Three lower bounds compared for a Coulomb-plus-quadratic potential in three dimensions

(a) A particle in three dimensions has H = −∇² + V with V = r²/10 − 6/r (ħ²/2m = 1). E₀ is its lowest energy with angular momentum ℓ = 1. Bound E₀ by a solvable potential, by a factorization and by Temple's inequality.
(b) As in (a), with V = 2r² − 6/r.

Bounds are rounded outwards (lower ones down, upper ones up), and energy variances are rounded up. Gaps, percentages and ratios of misses come from the rounded numbers as printed.

(a) Writing ψ = rYf(r), with Y a spherical harmonic, makes f a radial function in 5 dimensions, with ∇²f = f″ + 4f′/r and weight r⁴.

The Coulomb potential V₀ = −32/(5r) has levels eₙ = −256/(25(n + 2)²). Since
  r(V − V₀ − 15/32) = r³/10 − 15r/32 + 2/5 = (r − 5/4)²(r/10 + 1/4) + 3/320 ≥ 0
min–max gives E₀ ≥ −64/25 + 15/32 = −1673/800.

For real W(r), integrating ‖f′ + Wf‖² by parts gives H = A†A + U, with A = d/dr + W and U = V + div W − W², where div W = W′ + 4W/r (it is enough to treat f that vanish near r = 0). As A†A ≥ 0, E₀ ≥ inf U, and a number lies under U if the difference can be written with no negative term. With W = br + a, U = (1/10 − b²)r² − 2abr + 5b − a² + (4a − 6)/r, and inf U is largest near a = 1.50 and b = 0.0928. For W = r/12 + 3/2,
  div W = 5/12 + 6/r and W² = r²/144 + r/4 + 9/4
  U = 67r²/720 − r/4 − 11/6
  U + 1609/804 = 67r²/720 − r/4 + 45/268 = (67/720)(r − 90/67)² ≥ 0
so E₀ ≥ −1609/804 > −2.0013.

Let E₁ be the next level in this sector. The Coulomb potential V₀ = −8/r has levels eₙ = −16/(n + 2)². Since
  r(V − V₀ − 11/8) = r³/10 − 11r/8 + 2 = (1/10)r(r − 5/2)² + (1/2)(r − 2)² ≥ 0
min–max gives E₁ ≥ −16/9 + 11/8 = −29/72 > −1/2. If E₁ ≥ ρ, then (H − E₀)(H − ρ) ≥ 0, so a state of mean energy η < ρ and variance σ² gives Temple's bounds η − σ²/(ρ − η) ≤ E₀ ≤ η.

For f = (1 + 2r/3)φ with φ = e^(−2r), (H + 2)f = (r³/15 + r²/10 − 4r/3 + 2 − 2/(3r))φ. Averaging over the normalized φ², ⟨rⁿ⁺¹⟩/⟨rⁿ⟩ = (n + 5)/4, so ⟨1/r²⟩ = 4/3, ⟨1/r⟩ = 1, ⟨r⟩ = 5/4, ⟨r²⟩ = 15/8, ⟨r³⟩ = 105/32, ⟨r⁴⟩ = 105/16, ⟨r⁵⟩ = 945/64 and ⟨r⁶⟩ = 4725/128. Then
  ‖f‖² = ⟨4r²/9 + 4r/3 + 1⟩ = 5/6 + 5/3 + 1 = 7/2
  (f, (H + 2)f) = ⟨2r⁴/45 + 2r³/15 − 71r²/90 + 14/9 − 2/(3r)⟩ = 7/24 + 7/16 − 71/48 + 14/9 − 2/3 = 5/36
  ‖(H + 2)f‖² = ⟨r⁶/225 + r⁵/75 − 151r⁴/900 + 94r²/45 − 82r/15 + 52/9 − 8/(3r) + 4/(9r²)⟩ = 21/128 + 63/320 − 1057/960 + 47/12 − 41/6 + 52/9 − 8/3 + 16/27 = 811/17280
so η = −2 + (5/36)/(7/2) = −247/126 and σ² = (811/17280)/(7/2) − (5/126)² < 0.0119. Thus E₀ ≥ −247/126 − 0.0119/(−1/2 + 247/126) > −1.9685.

So −1.9685 ≤ E₀ ≤ −1.9603, a gap of 0.30% of the kinetic energy (2.73). Numerically (uncertified) E₀ ≈ −1.96174. On the same scale the lower bounds −2.0913, −2.0013 and −1.9685 miss it by 4.7%, 1.4% and 0.25%, and the upper by 0.053%. Here Temple's inequality comes 0.03956/0.00676 ≈ 5.9 times closer than the factorization.

(b) The Coulomb potential V₀ = −8/r has levels eₙ = −16/(n + 2)². Since
  r(V − V₀ − 15/4) = 2r³ − 15r/4 + 2 = 2r(r − 3/4)² + 3(r − 13/16)² + 5/256 ≥ 0
min–max gives E₀ ≥ −4 + 15/4 = −1/4.

With W = kr + b + a/r, U = (2 − k²)r² − 2bkr − 2ak − b² + 5k + (−2ab + 4b − 6)/r + (3a − a²)/r², and inf U is largest near a = 0.0847, b = 1.18 and k = 1.10. For W = 11r/10 + 47/40 + 3/(32r),
  div W = 11/2 + 47/(10r) + 9/(32r²) and W² = 121r²/100 + 517r/200 + 2539/1600 + 141/(640r) + 9/(1024r²)
  U = 79r²/100 − 517r/200 + 6261/1600 − 973/(640r) + 279/(1024r²)
  r²(U − 43/50) = 79r⁴/100 − 517r³/200 + 977r²/320 − 973r/640 + 279/1024 = (r − 1/2)²[(79/100)(r − 359/316)² + 77/7900] + (1/32)(r − 27/40)² + 9/10240 ≥ 0
so E₀ ≥ 43/50 = 0.86.

The isotonic potential V₀ = 49r²/25 − 2/r² has levels eₙ = (7/5)(4n + 3). Since
  r²(V − V₀ + 9/2) = r⁴/25 + 9r²/2 − 6r + 2 = (9/2)(r − 2/3)² + r⁴/25 ≥ 0
min–max gives E₁ ≥ 49/5 − 9/2 = 53/10.

For f = (1 + 2r)φ with φ = e^(−3r), (H − 1)f = (4r³ + 2r² − 20r + 14 − 2/r)φ. Averaging over the normalized φ², ⟨rⁿ⁺¹⟩/⟨rⁿ⟩ = (n + 5)/6, so ⟨1/r²⟩ = 3, ⟨1/r⟩ = 3/2, ⟨r⟩ = 5/6, ⟨r²⟩ = 5/6, ⟨r³⟩ = 35/36, ⟨r⁴⟩ = 35/27, ⟨r⁵⟩ = 35/18 and ⟨r⁶⟩ = 175/54. Then
  ‖f‖² = ⟨4r² + 4r + 1⟩ = 10/3 + 10/3 + 1 = 23/3
  (f, (H − 1)f) = ⟨8r⁴ + 8r³ − 38r² + 8r + 10 − 2/r⟩ = 280/27 + 70/9 − 95/3 + 20/3 + 10 − 3 = 4/27
  ‖(H − 1)f‖² = ⟨16r⁶ + 16r⁵ − 156r⁴ + 32r³ + 440r² − 568r + 276 − 56/r + 4/r²⟩ = 1400/27 + 280/9 − 1820/9 + 280/9 + 1100/3 − 1420/3 + 276 − 84 + 12 = 248/27
so η = 1 + (4/27)/(23/3) = 211/207 and σ² = (248/27)/(23/3) − (4/207)² < 1.2. Thus E₀ ≥ 211/207 − 1.2/(53/10 − 211/207) > 0.738.

So 0.860 ≤ E₀ ≤ 1.020, a gap of 2.8% of the kinetic energy (5.80). Numerically (uncertified) E₀ ≈ 0.9084. On the same scale the lower bounds −0.250, 0.860 and 0.738 miss it by 20%, 0.83% and 2.9%, and the upper by 1.9%. Here the factorization comes 0.1704/0.0484 ≈ 3.5 times closer than Temple's inequality.